Two-photon Rabi model with a Kerr term: can a converged truncation be trusted?

A doublet (σz = ±1, σ₊ = σ₋† = |↑⟩⟨↓|) couples to an untruncated oscillator a. In units of a's quantum,
H = a†a + 6σz + 0.0005a†²a² + 0.45(a² + a†²)(σ₊ + σ₋).
Among the states that H connects to |1,↓⟩ (one quantum), the lowest level seems to settle when a few are kept. Is that plateau the sector's ground energy?

Bounds are rounded outwards (lower ones down, upper ones up). Gaps and percentages come from the printed numbers, and the percentage for the plateau is rounded up.

a²σ₊ annihilates |1,↓⟩, and a†²σ₊ and a†²σ₋ alternately generate |1,↓⟩, |3,↑⟩, |5,↓⟩, |7,↑⟩, |9,↓⟩, …. In this chain d(n) = ⟨n|H|n⟩ and β(n) = ⟨n−1|H|n⟩², counting sites from 0.
|4j+1,↓⟩: d(2j) = (4j+1) − 6 + 0.0005(4j+1)(4j) = 0.008j² + 4.002j − 5, β(2j) = 0.2025(4j+1)(4j).
|4j+3,↑⟩: d(2j+1) = (4j+3) + 6 + 0.0005(4j+3)(4j+2) = 0.008j² + 4.01j + 9.003, β(2j+1) = 0.2025(4j+3)(4j+2).
Thus d = −5, 9.003, −0.99, 13.021, 3.036, 17.055, 7.078, 21.105, … and β = 0, 1.215, 4.05, 8.505, 14.58, 22.275, 31.59, 42.525, ….

Cut after sites 1, 2, 3, 4, 6 and 8, the chain gives the upper bounds −5.08623604, −5.09268773, −5.09359011, −5.09370486, −5.09372638 and −5.09372701.

Further along, a flat wave of alternating sign has about this energy:
n | (d(n) + d(n+1))/2 | β(n+1) | β(n+2) | mean d minus both √β
2 | 6.0155 | 8.505 | 14.58 | −0.719
4 | 10.0455 | 22.275 | 31.59 | −0.295
10 | 22.2315 | 102.465 | 121.5 | 1.09
20 | 42.8615 | 365.715 | 400.95 | 3.71
40 | 85.3215 | 1378.215 | 1445.85 | 10.2
100 | 222.3015 | 8303.715 | 8468.55 | 39.2
200 | 482.6015 | 32806.215 | 33133.05 | 119
400 | 1123.2015 | 130411.215 | 131062.05 | 400

For any weight q > 0, a link can lower the energy by at most qψ(n)² + (β/q)ψ(n−1)², by a completed square. So H ≥ diag R, with R(n) = d(n) − q(n) − β(n+1)/q(n+1) and q(0) = 0. The weights q(2j) = 0.6(4j+1) and q(2j+1) = 0.75(4j+3) give, for n ≥ 1,
R(2j) = 0.008j² + 4.002j − 5 − 0.6(4j+1) − 0.27(4j+2) = 0.008j² + 0.522j − 6.14,
R(2j+1) = 0.008j² + 4.01j + 9.003 − 0.75(4j+3) − 0.3375(4j+4) = 0.008j² − 0.34j + 5.403.
So the lowest energy is E ≥ R(2) = −5.61.

Now keep up to 8 sites exact. Beyond site 7, R(n) ≥ R(8) = −3.924 ≥ x = −5.09374, so there the pivots of H − x, eliminated inwards by p(n) = d(n) − x − β(n+1)/p(n+1), are at least q(n). From q(8) = 10.2, rounding down:
p(7): 26.19874 − 55.08/10.2 → 20.79874
p(6): 12.17174 − 42.525/20.79874 → 10.12714
p(5): 22.14874 − 31.59/10.12714 → 19.02939
p(4): 8.12974 − 22.275/19.02939 → 6.95918
p(3): 18.11474 − 14.58/6.95918 → 16.01966
p(2): 4.10374 − 8.505/16.01966 → 3.57282
p(1): 14.09674 − 4.05/3.57282 → 12.96318
p(0): 0.09374 − 1.215/12.96318 → 0.00001
All are positive, so E ≥ −5.09374. Each row below is a separate certificate, whose pivots keep more digits than the worked ones. With S = d(0) − E ≈ 0.0937:
last site kept | lower (pivots) | upper (chain cut there) | gap/S | time
1 | −5.61 (tail) | −5.08 | 5.7 | 4 ms
2 | −5.0975 | −5.0926 | 0.052 | 4 ms
3 | −5.09378 | −5.09359 | 0.0020 | 4 ms
4 | −5.093774 | −5.093704 | 7.5e-4 | 4 ms
6 | −5.0937281 | −5.0937263 | 1.9e-5 | 4 ms
7 | −5.09372710 | −5.09372691 | 2.0e-6 | 4 ms
(tail): set by the least R further out.

So the plateau is the lowest level, to within 0.00010% of S. The last trial state peaks on site 0, |1,↓⟩, with ⟨a†a⟩ ≈ 1.02 and ⟨σz⟩ ≈ −0.986 (uncertified). The first bound is short by 551% of S.